Two-sided bounds for a Dirac particle in the Yukawa potential

In the continuum in three dimensions (ħ = c = 1, unit mass), the radial Dirac equations are G′ + κG/r = (1 + E − V)F and F′ − κF/r = (1 − E + V)G, with V = −0.6e^(−0.005r)/r. The less singular solution is taken at r = 0. Bound the lowest level above −1 for κ = −1 (1s1/2), κ = −2 (2p3/2) and κ = 1 (2p1/2). Errors are relative to the binding energy 1 − E.

Bounds are rounded outwards (lower ones down, upper ones up). Errors come from the printed numbers.

Eliminating F shows that Q = ∫[(G′ + κG/r)²/(1 + E − V) + (1 − E + V)G²] dr vanishes on an eigenfunction. Its denominator is positive for E > −1, as V ≤ 0. Completing the square with any guess y(r) for −F/G gives Q ≥ ∫(1 + y²)(L − E)G² dr, where L = V + (1 − y² + y′ − 2κy/r)/(1 + y²). So E ≥ inf L. Since Q falls as E rises, any G with Q < 0 at a trial energy under 1 puts a level below it (Talman's minimax). Averages are taken in G². From a simple start, and with coefficients from convex optimization, each step adds the term that does best and can be rounded and proved in interval arithmetic, with near ties going to the shorter formula. A few of the others, picked by rank, are compared with it, using unrounded and uncertified optima. The tables give L at a few radii, the lower bound's error, and the time to round and prove it. Errors are measured from the middle of a validated node count's interval.

Take κ = −1 (1s1/2). As V ≥ −0.6/r, E ≥ √(1 − 0.6²) ≥ 0.8000 (1.5%).
1. With y = 1/3, L = V + (8/9 + 2/(3r))/(10/9) ≥ 0.8, tightest at r = ∞.
2. Adding 1/(10 + r) removes 93% of the error. That gain would be 99% as large with e^(−0.1r) and 19% with r/√(0.04 + r²). With y = 0.3307 + 0.03/(10 + r), y′ + 2y/r = 0.6614/r + 0.03(20 + r)/(r(10 + r)²) and L ≥ 0.80277, tightest at r ≈ 1.3.
3. Adding e^(−0.2r) removes 97% of the error. That gain would be 101% as large with r e^(−0.1r) (which couldn't be rounded and proved) and 38% with r e^(−0.5r). With y = 0.33057 + 0.0544/(10 + r) − 0.002676e^(−0.2r), y′ + 2y/r = 0.66114/r + 0.0544(20 + r)/(r(10 + r)²) + 0.0005352(r − 10)e^(−0.2r)/r and L ≥ 0.8029764, tightest at r ≈ 2.0.
A node count gives 0.80298382 < E < 0.80298384.
step | L(0.3) | L(0.88) | L(1.9) | L(3.5) | L(6) | error | time
1 | 0.8030 | 0.8030 | 0.8030 | 0.8030 | 0.8030 | 1.5% | 10 ms
2 | 0.80378 | 0.80283 | 0.80283 | 0.80310 | 0.80349 | 0.11% | 0.1 s
3 | 0.8029827 | 0.8029796 | 0.8029765 | 0.8029863 | 0.8030515 | 0.0038% | 0.2 s
G = r e^(−0.72r) has ⟨V⟩ ≈ −0.429016 and ⟨0.72²/(1.8075 − V)⟩ ≈ 0.236512, whose sum is below −0.1925, so E ≤ 0.8075 (2.3%). G = r^0.8 e^(−0.6r) has ⟨V⟩ ≈ −0.4470161691 and ⟨(0.2/r + 0.6)²/(1.802984 − V)⟩ ≈ 0.2499999812, whose sum is below −0.197016, so E ≤ 0.802984 (0.000086%). The Schrödinger equation gives about 0.8230, rest mass included, which these bounds exclude even without the node count.

Take κ = −2 (2p3/2). As V ≥ −0.6/r, E ≥ √(1 − (0.6/2)²) ≥ 0.9539 (6.9%).
1. With y = 0.1536, L = V + (0.97640704 + 0.6144/r)/1.02359296 ≥ 0.9539, tightest at r = ∞.
2. Adding 1/(20 + r) removes 94% of the error. That gain would be 98% as large with e^(−0.05r). With y = 0.1487 + 0.13/(20 + r), y′ + 4y/r = 0.5948/r + 0.13(80 + 3r)/(r(20 + r)²) and L ≥ 0.9567, tightest at r ≈ 6.4.
3. Adding r/(400 + r²) removes 96% of the error. That gain would be 96% as large with r e^(−0.05r). With y = 0.1484 + 0.1053/(20 + r) + 0.073r/(400 + r²), y′ + 4y/r = 0.5936/r + 0.1053(80 + 3r)/(r(20 + r)²) + 0.073(2000 + 3r²)/(400 + r²)² and L ≥ 0.956872, tightest at r ≈ 3.6 and 9.9.
A node count gives 0.956879940 < E < 0.956879941.
step | L(2) | L(4.4) | L(7.5) | L(12) | L(20) | error | time
1 | 0.9570 | 0.9569 | 0.9569 | 0.9568 | 0.9568 | 6.9% | 30 ms
2 | 0.95803 | 0.95682 | 0.95673 | 0.95694 | 0.95734 | 0.42% | 90 ms
3 | 0.9568998 | 0.9568738 | 0.9568749 | 0.9568769 | 0.957000 | 0.018% | 0.2 s
G = r² e^(−0.31r) has ⟨V⟩ ≈ −0.09005952 and ⟨0.31²/(1.956918 − V)⟩ ≈ 0.04697721, whose sum is below −0.043082, so E ≤ 0.956918 (0.088%). G = r^1.91 e^(−0.3r) has ⟨V⟩ ≈ −0.09130012732 and ⟨(0.09/r + 0.3)²/(1.95688 − V)⟩ ≈ 0.04818010682, whose sum is below −0.04312, so E ≤ 0.95688 (0.00014%).

Take κ = 1 (2p1/2).
1. With y = 0.17 − 1.56/(1 + r), y′ − 2y/r = −0.34/r + 1.56(2 + 3r)/(r(1 + r)²) and L ≥ 0.9434, tightest at r ≈ 3.2 and ∞.
2. Adding r/(2 + r) removes 86% of the error. That gain would be 92% as large with r/√(1 + r²). With y = 1 − 3/(1 + r) − 0.847r/(2 + r), y′ − 2y/r = −2/r + 3(2 + 3r)/(r(1 + r)²) + 1.694(1 + r)/(2 + r)² and L ≥ 0.9505, tightest at r ≈ 1.8 and 7.4.
3. Adding r/(1 + r²) removes 75% of the error. That gain would be 79% as large with r/√(4 + r²). With y = 1.1 − 3.53/(1 + r) − 0.944r/(2 + r) + 0.28r/(1 + r²), y′ − 2y/r = −2.2/r + 3.53(2 + 3r)/(r(1 + r)²) + 1.888(1 + r)/(2 + r)² − 0.28(1 + 3r²)/(1 + r²)² and L ≥ 0.95135, tightest at r ≈ 0.57, 2.4 and 8.1.
A node count gives 0.951632 < E < 0.951633.
step | L(1) | L(3.5) | L(6.4) | L(10) | L(20) | error | time
1 | 1.0340 | 0.9436 | 0.9470 | 0.9486 | 0.9487 | 17% | 0.1 s
2 | 0.9627 | 0.9515 | 0.9506 | 0.9507 | 0.9524 | 2.3% | 0.2 s
3 | 0.95546 | 0.95163 | 0.95143 | 0.95143 | 0.95227 | 0.58% | 0.5 s
G = r² e^(−0.36r) has ⟨V⟩ ≈ −0.1050514 and ⟨(3/r − 0.36)²/(1.9526 − V)⟩ ≈ 0.0576422, whose sum is below −0.0474, so E ≤ 0.9526 (2.0%). G = r^1.55 e^(−0.288r) has ⟨V⟩ ≈ −0.1085365 and ⟨(2.55/r − 0.288)²/(1.95174 − V)⟩ ≈ 0.0602736, whose sum is below −0.04826, so E ≤ 0.95174 (0.22%).

Without the node counts, the best bounds above put E(−2) − E(−1) between 0.153888 and 0.153904, and E(1) − E(−2) between −0.00553 and −0.00513, which fixes the sign of this spin–orbit splitting.